SU(2) electrons at fillings 2/5, 3/5 and 4/3 of the lowest Landau level, with Rytova–Keldysh screening

Electrons with two degenerate flavours on the infinite plane are confined to the lowest Landau level, with ν particles per flux quantum. Lengths are in magnetic lengths ℓ, and energies in e²/ℓ. The sheet is polarizable, with screening length 0.4. The pair potential is v(r) = ∫₀^∞ exp(−z) dz/√(r² + 0.16z²), with transform v̂(k) = 2π/(k(1 + 0.4k)). We bound ε, the least interaction energy per particle less the uniform mean field, over all flavour states, in this projected model.

Bounds are rounded outwards: lower ones and their terms down, and upper ones (the trial states' energies) up. Gaps and percentages come from the printed numbers.

The guiding centres Rⱼ have a structure factor s = ⟨|Σⱼ exp(ik·Rⱼ)|²⟩/N ≥ 0, averaged over angles and without the mean density's peak. Write x = k² and [f] = ∫s f exp(−x/2) dx. A particle has on average aₘ = 2ν − 2(−1)ᵐ + [Lₘ] ≥ 0 partners of relative angular momentum m, with Laguerre's Lₘ(x). Swapping a pair's flavours gives −(−1)ᵐ, so the SU(2) generators' structure factor, also nonnegative, has moments [Lₘ]′ = 3 − (3/2)aₘ for even m and −3 + (1/2)aₘ for odd m. Pairs of holes can't be negative in number either, so aₘ ≥ 12 − 12/ν for odd m and 4 − 4/ν for even m. With U = v̂/(4π), ε = ε₀ + [U]/2, where ε₀ = −½∫U exp(−x/2) dx = −0.48951, rounded down. Since s ≥ 0, any W ≤ U has [W] ≤ [U], and any Y ≥ 0 has [Y] ≥ 0. A certificate is a W whose moment the constraints bound from below. Interval arithmetic proves each inequality for all x > 0.

ν = 2/5.
W = 0.237L₀ + 0.034L₁ = 0.271 − 0.034x ≤ U

x | 0.5 | 1 | 2 | 3.3 | 7 | 10 | 15
U | 0.5512 | 0.3571 | 0.2258 | 0.1594 | 0.0918 | 0.0698 | 0.0506
W | 0.2540 | 0.2370 | 0.2030 | 0.1588 | 0.0330 | −0.0690 | −0.2390

So [W] = 0.406 − 0.542ν + 0.237a₀ + 0.034a₁, and ε ≥ −0.4896 + 0.0946 = −0.3950.

ν = 3/5.
W = 0.188L₀ + 0.018L₁ = 0.206 − 0.018x ≤ U

x | 0.5 | 1 | 2 | 5 | 7 | 10 | 15
U | 0.5512 | 0.3571 | 0.2258 | 0.1180 | 0.0918 | 0.0698 | 0.0506
W | 0.1970 | 0.1880 | 0.1700 | 0.1160 | 0.0800 | 0.0260 | −0.0640

So [W] = 0.34 − 0.412ν + 0.188a₀ + 0.018a₁, and ε ≥ −0.4896 + 0.0464 = −0.4432.

ν = 4/3.
W = 0.167L₀ + 0.013L₁ = 0.18 − 0.013x ≤ U

x | 0.5 | 1 | 2 | 4 | 6 | 10 | 15
U | 0.5512 | 0.3571 | 0.2258 | 0.1389 | 0.1031 | 0.0698 | 0.0506
W | 0.1735 | 0.1670 | 0.1540 | 0.1280 | 0.1020 | 0.0500 | −0.0150

So [W] = 0.034 + 0.167(a₀ − 1) + 0.013(a₁ − 3), and ε ≥ −0.48951 + 0.01700 = −0.47251.

Upper bounds come from Hartree–Fock states with full flavours and one partly filled. Uniform occupation f of a flavour gives its particles fε₀.

State | ν = 2/5 | ν = 3/5 | ν = 4/3
uniform occupation | −0.195 | −0.293 | −0.4079
stripes | −0.330 (period 4.2) | −0.383 (period 4.2) | −0.4442 (period 4.4)
triangular Wigner crystal | −0.349 | −0.396 (of holes) | −0.4506
triangular crystal of 2-particle bubbles | −0.330 | −0.383 (of holes) | −0.4427

Optimized lower bounds follow, first from the pair constraints up to a given m, and last with one group of them left out.

Constraints | ν = 2/5 | ν = 3/5 | ν = 4/3 | Time
s ≥ 0 alone | −0.490 | −0.490 | −0.4896 | –
m ≤ 1 | −0.395 | −0.443 | −0.4724 | 0.05 s
m ≤ 3 | −0.392 | −0.443 | −0.4724 | 0.06 s
m ≤ 5 | −0.392 | −0.443 | −0.4717 | 0.07 s
m ≤ 7 | −0.391 | −0.442 | −0.4711 | 0.09 s
m ≤ 11 | −0.391 | −0.442 | −0.4708 | 0.1 s
m ≤ 15 | −0.391 | −0.442 | −0.4707 | 0.2 s
m ≤ 19 | −0.391 | −0.442 | −0.4706 | 0.2 s
m ≤ 19 without aₘ ≥ 0 | −0.490 | −0.490 | −0.4706 | –
m ≤ 19 without the flavour channel | −0.391 | −0.442 | −0.4721 | –
m ≤ 19 without hole pairs | – | – | −0.4896 | –

With gaps relative to the best trial energy:
At ν = 2/5, −0.391 ≤ ε ≤ −0.349 (12%); at maximal polarization, the pair constraints of the one partly filled flavour give ε ≥ −0.389.
At ν = 3/5, −0.442 ≤ ε ≤ −0.396 (12%); at maximal polarization, the pair constraints of the one partly filled flavour give ε ≥ −0.423.
At ν = 4/3, −0.4706 ≤ ε ≤ −0.4506 (4.4%); at maximal polarization, the pair constraints of the one partly filled flavour give ε ≥ −0.4586.

The first amplitudes at the relaxations' optima are uncertified, and 0 means under 0.0005.

m | 0 | 1 | 2 | 3 | 4 | 5 | 6 | 7
pseudopotential Vₘ | 0.736 | 0.425 | 0.325 | 0.273 | 0.240 | 0.216 | 0.199 | 0.185
ν = 2/5: aₘ with pair constraints | 0 | 0 | 0 | 0.83 | 3.48 | 1.86 | 0 | 0
in the best trial state | 0 | 0.58 | 0 | 2.01 | 0 | 2.11 | 0 | 1.28
ν = 3/5: aₘ with pair constraints | 0 | 0 | 2.41 | 3.67 | 0 | 0 | 0 | 0
in the best trial state | 0 | 1.72 | 0 | 2.67 | 0 | 2.74 | 0 | 2.19
ν = 4/3: aₘ with pair constraints | 1.00 | 3.20 | 2.52 | 4.38 | 1.00 | 3.00 | 1.00 | 4.75